Lattice gas on the cation lattice of the Th₃P₄ structure type, with a hard core, V₂, V₃ and V₄

The infinite cation lattice of the Th₃P₄ structure type has sites (1,0,−2), (−2,1,0), (2,3,0), (0,−2,1), (3,0,2), (0,2,3), repeated with periods (4,4,4), (4,−4,4) and (−4,4,4), with metric R² = x² + y² + z². Each site has an occupation n = 0 or 1, and H = Σ V nᵢnⱼ, counting each pair once, with couplings labelled by symmetry class. No two particles may form a pair of class 1.

class | R² | example | pairs per site
1 | 14 | (−2,1,0) to (0,−2,1) | 4
2 | 20 | (−2,1,0) to (2,3,0) | 2
3 | 30 | (−2,1,0) to (3,0,2) | 4
4 | 46 | (6,1,0) to (0,−2,1) | 4

Bound the least energy per site E₀ at each density θ from 0 to close packing, for (V₂, V₃, V₄) = (−4, 3, −3) and (5, 1, 4).

With spatial averages θ = ⟨n⟩ and P = ⟨nᵢnⱼ⟩, the energy per site is E = 2V₂P₂ + 4V₃P₃ + 4V₄P₄. An inequality that holds in every state of a small cluster can be averaged over all the cluster's symmetry images. That makes it a linear constraint on these moments in any configuration, periodic or not. Below, a, b, c, … are the values on a cluster's sites, in order, and brackets give the classes of their pairs. Coexisting domains of two structures attain the chord between their points (θ, E). Kanamori's method proves a chord to be E₀ by writing E minus the chord as a sum of nonnegative terms.

For (−4, 3, −3), E = −8P₂ + 12P₃ − 12P₄. A search of periodic cells suggests these structures, with moments (θ, P₂, P₃, P₄):
I: the empty lattice; (0, 0, 0, 0); E = 0
II: particles only where z ≡ 0 mod 6 (18-site cell, space group I-42d); (2/9, 1/9, 0, 1/9); E = −20/9
III: particles only where y ≡ 1 mod 2 (6-site cell, space group I-42d); (1/3, 1/3, 0, 0); E = −8/3

On the triangle a (6,1,0), b (2,3,0), c (0,2,3) [bc excluded; ab in class 2; ac in 4], the integer N = b+c−a has ⟨N⟩ = θ and ⟨N²⟩ = 3θ − 2P₂ − 2P₄, so N(N−1) ≥ 0 gives L₁ = θ − P₂ − P₄ ≥ 0.
On the tetrahedron a (6,1,0), b (2,3,0), c (0,−2,1), d (0,2,3) [bd excluded; ab, cd in 2; bc in 3; ac, ad in 4], N = b+c+d−a has ⟨N⟩ = 2θ and ⟨N²⟩ = 4θ + 2P₃ − 4P₄, so N(N−1) ≥ 0 gives L₂ = θ + P₃ − 2P₄ ≥ 0.
Chord I–II is exact, as E + 10θ = 8L₁ + 2L₂ + 10P₃ ≥ 0.
On a (1,0,−2), b (−2,1,0), c (2,3,0), d (0,−2,1), e (3,0,2), f (0,2,3) [ab, ac, ad, bd, bf, ce, cf, de, ef excluded; ae, bc, df in 2; af, be, cd in 3], N = a+b+c+d+e+f has ⟨N⟩ = 6θ and ⟨N²⟩ = 6θ + 6P₂ + 6P₃, so (N−1)(N−2) ≥ 0 gives L₃ = 1 − 6θ + 3P₂ + 3P₃ ≥ 0.
Chord II–III is exact, as E − (−4θ − 4/3) = 12L₁ + (4/3)L₃ + 8P₃ ≥ 0.
On (1,0,−2), (−2,1,0), (0,−2,1) [all pairs excluded], only one particle fits, so L₄ = 1 − 3θ ≥ 0.
Also 1/3 − θ = (1/3)L₄, so III is close-packed.

So at chemical potential μ the ground state has θ = 2/9 for −10 < μ < −4. A linear program at fixed θ also bounds E₀, starting from the range that the one-site moment leaves each term alone (Fréchet's inequalities). The table gives its bound at the θ of II and III as larger clusters are admitted, and the worst gap there, relative to |E| = 8/3 of III.

θ | 2/9 | 1/3 | gap
each term alone (Fréchet) | −40/9 | −20/3 | 150%
plus L on ≤ 3 sites | −8/3 | −4 | 50%
plus L on ≤ 4 sites | −20/9 | −10/3 | 25%
plus L on ≤ 6 sites | −20/9 | −8/3 | 0

For (5, 1, 4), E = 10P₂ + 4P₃ + 16P₄. The candidates are:
I: θ = 0, E = 0
IV: particles only where y ≡ 3 mod 4 (6-site cell, space group I-4); (1/6, 0, 0, 0); E = 0
V: particles only where x − z ≡ 1 mod 6 (18-site cell, space group Fdd2); (2/9, 1/18, 1/18, 0); E = 7/9
III: θ = 1/3, E = 10/3

Chord I–IV is exact, as E = 10P₂ + 4P₃ + 16P₄ ≥ 0.
On a (6,1,0), b (0,−2,1), c (3,0,2), d (0,2,3), e (6,−1,4) [ac, bc, cd, ce excluded; ae, bd in 2; ab, ad, be, de in 4], N = a+b+c+d+e has ⟨N⟩ = 5θ and ⟨N²⟩ = 5θ + 4P₂ + 8P₄, so (N−1)(N−2) ≥ 0 gives L₅ = 1 − 5θ + 2P₂ + 4P₄ ≥ 0.
On a (4,2,−3), b (1,0,−2), c (4,−2,−1), d (2,−5,0), e (−2,1,0), f (6,1,0), g (2,3,0), k (0,−2,1), l (8,−2,1), m (5,−4,2), o (3,0,2), p (5,4,2), r (0,2,3), s (8,2,3), t (2,−3,4), u (−2,−1,4), v (6,−1,4), w (2,5,4), β (4,2,5), γ (1,0,6), ζ (4,−2,7), add these lines, whose means follow the arrows:
  −(e + l + s + u) − 2(b + m + p + γ) − 3(f + k + r + v) − 4(c + g + o + t + β) → −44θ
  3(ck + fg + rβ + tv) + 2(bo + cl + eg + eu + fv + kr + ls + mo + op + oγ + sβ + tu) + ac + dt + gw + βζ → 40P₂
  2(cg + ct + gβ + tβ) + eo + lo + os + ou − (ao + do + ow + oζ) → 8P₃
  4(ce + gs + lt + uβ) + 3(ae + dl + sw + uζ) + 2(bt + bu + cp + eγ + fk + fr + gγ + kv + lp + ms + mβ + rv) → 52P₄
  ak + cr + cs + dv + et + ft + fw + gu + gv + kβ + lβ + rζ − 3(al + du + ew + sζ) → 0, in a further class 5, with R² = 48
  as + de + lζ + uw − (ar + df + kζ + vw) → 0, in a further class 6, with R² = 52
  bv + fγ + kp + mr − (am + bw + dγ + pζ) → 0, in a further class 7, with R² = 62
  2(bβ + cγ + gm + pt) + ad + aw + dζ + wζ − (av + dr + fζ + kw) − 2(bl + ep + mu + sγ) → 0, in a further class 7′, with R² = 62
Over 4,083 allowed states the least sum is −8, so L₆ = 2 − 11θ + 10P₂ + 2P₃ + 13P₄ ≥ 0.
Chord IV–V is not proved: E − (14θ − 97/39) = (34/39)L₃ + (3/13)L₅ + (9/13)L₆ + (79/13)P₄ ≥ 0 falls 2/13 short, at moments (8/39, 1/78, 5/78, 0) for which no structure was found.
Chord V–III is exact, as E − (23θ − 13/3) = (4/3)L₃ + 3L₅ + 4P₄ ≥ 0.
At θ = 1/3 the linear program's bound, with Fréchet's inequalities always kept, drops from 10/3 to 8/3 without L₃ and 25/12 without L₅. No other single L matters there.

The searches whose results were kept took 0.5 s, with candidate clusters and inequalities already listed.